The transverse-field Ising model on a 10-site fragment of the body-centred cubic lattice, at Γ = 4

With Pauli matrices on 10 sites, H = C − Γ Σ Xᵢ and C = Σ J ZᵢZⱼ over 15 bonds:
J = 1 on 1–2, 1–3, 1–4, 2–6, 2–7, 2–8, 3–7, 3–9, 4–7, 4–8, 4–9, 5–9, 7–10, 8–10, 9–10
Bound the lowest energy E₀.

Bounds are rounded outwards (lower ones down, upper ones up), and the values g(b) are rounded down before they are summed. Errors come from the printed bounds.

C is least, −15, in 2 configurations, such as {1,6,7,8,9} down. So −15 − 10×4 = −55 ≤ E₀ ≤ −40, the energy with every X = 1. Give each site half of its bonds' energy, of size at most ½Σ|J|. Xᵢ anticommutes with that, so E₀ ≥ −2×√(4² + 0.5²) − 4×√(4² + 1.5²) − 4×√(4² + 2²) ≥ −43.039.

No off-diagonal element is positive, so E₀ ≥ min Hψ/ψ over configurations, for any ψ > 0 (Barta). Take ψ = r^(C/2) with r = 0.886. If flipping site i raises C by 2bᵢ, then Hψ/ψ = Σ g(bᵢ) with g(b) = −b/2 − 4×0.886ᵇ, which is at least −4.465 at b = 4, −4.283 at 3, −4.14 at 2, −4.044 at 1, −4 at 0, −4.015 at −1, −4.096 at −2, −4.252 at −3, −4.492 at −4. The worst configuration at each value of C:
C | configurations | down spins of the worst | Hψ/ψ
−15 | 2 | {1,6,7,8,9} | 4g(4) + 4g(3) + 2g(1) ≥ −43.08
−13 | 4 | {1,7,8,9} | 3g(4) + 4g(3) + g(2) + g(1) + g(−1) ≥ −42.726
−11 | 2 | {1,5,7,8,9} | 2g(4) + 4g(3) + 2g(2) + 2g(−1) ≥ −42.372
−9 | 12 | {2,3,4,5} | 2g(4) + 2g(3) + 2g(2) + 3g(1) + g(−3) ≥ −42.16
−7 | 40 | {1,6,7,8} | 2g(4) + 2g(3) + g(2) + 3g(1) + g(−1) + g(−4) ≥ −42.275
−5 | 74 | {1,7,8} | g(4) + 2g(3) + 2g(2) + 2g(1) + 2g(−1) + g(−4) ≥ −41.921
−3 | 144 | {2,4,5} | 2g(4) + 4g(1) + 2g(0) + 2g(−3) ≥ −41.61
−1 | 234 | {3,4,5} | g(4) + g(3) + g(2) + 2g(1) + g(0) + 2g(−1) + g(−3) + g(−4) ≥ −41.75
1 | 234 | {1,6,8} | 2g(3) + g(2) + g(1) + g(0) + 3g(−1) + 2g(−4) ≥ −41.779
3 | 144 | {1,8} | 2g(3) + 2g(0) + 4g(−1) + 2g(−4) ≥ −41.61
5 | 74 | {2,5} | g(4) + 2g(1) + 2g(−1) + 2g(−2) + 2g(−3) + g(−4) ≥ −41.771
7 | 40 | {2} | g(4) + g(1) + 3g(−1) + g(−2) + 2g(−3) + 2g(−4) ≥ −42.138
9 | 12 | {1} | g(3) + 3g(−1) + 2g(−2) + 2g(−3) + 2g(−4) ≥ −42.008
11 | 2 | {5,6} | 2g(1) + 2g(−2) + 4g(−3) + 2g(−4) ≥ −42.272
13 | 4 | {5} | g(1) + g(−1) + g(−2) + 4g(−3) + 3g(−4) ≥ −42.639
15 | 2 | {} | 2g(−1) + 4g(−3) + 4g(−4) ≥ −43.006
So Barta's bound is E₀ ≥ −43.08.

The eigenvector certifies −41.02093 ≤ E₀ ≤ −41.02092. It has mean X ≈ 0.97, and weight ≈ 0.016 on the 2 minima of C. Optimized Barta and Rayleigh bounds, with sizes counted after symmetry, and errors from that upper end relative to the 1.02092 that it gains below −40:
  log ψ ∝ C (1 parameter): −43.053 (199%) and −40.995 (2.5%)
  a weight per bond (6 parameters): −42.960 (190%) and −40.996 (2.4%)
  + ZᵢZⱼ at distance 2 (12 parameters, 0.1 s): −41.376 (35%) and −41.02000 (0.090%)
  + all ZᵢZⱼ (18 parameters): −41.118 (9.5%) and −41.02077 (0.015%)
  + any function of each bᵢ (23 parameters, 0.1 s): −41.053 (3.1%) and −41.02088 (<0.01%)
Minimizing ⟨H⟩ subject only to ⟨O†O⟩ ≥ 0 needs no enumeration. It gives −41.051 (2.9%; 58 moments) with O spanned by 1 and single Paulis, −41.051 (2.9%; 113 moments) with bond ZZ too and −41.02145 (0.052%; 605 moments, 0.6 s) with all bond strings.

The two simple lower bounds at other fields, each retuned:
Γ | anticommutation ≥ | r | Barta ≥ | E₀ ≤
0.25 | −15.27 | 0.474 | −15.40 | −15.13
1 | −18.40 | 0.685 | −18.54 | −17.03
3 | −33.93 | 0.8535 | −33.95 | −31.46
10 | −101.27 | 0.9515 | −101.28 | −100.37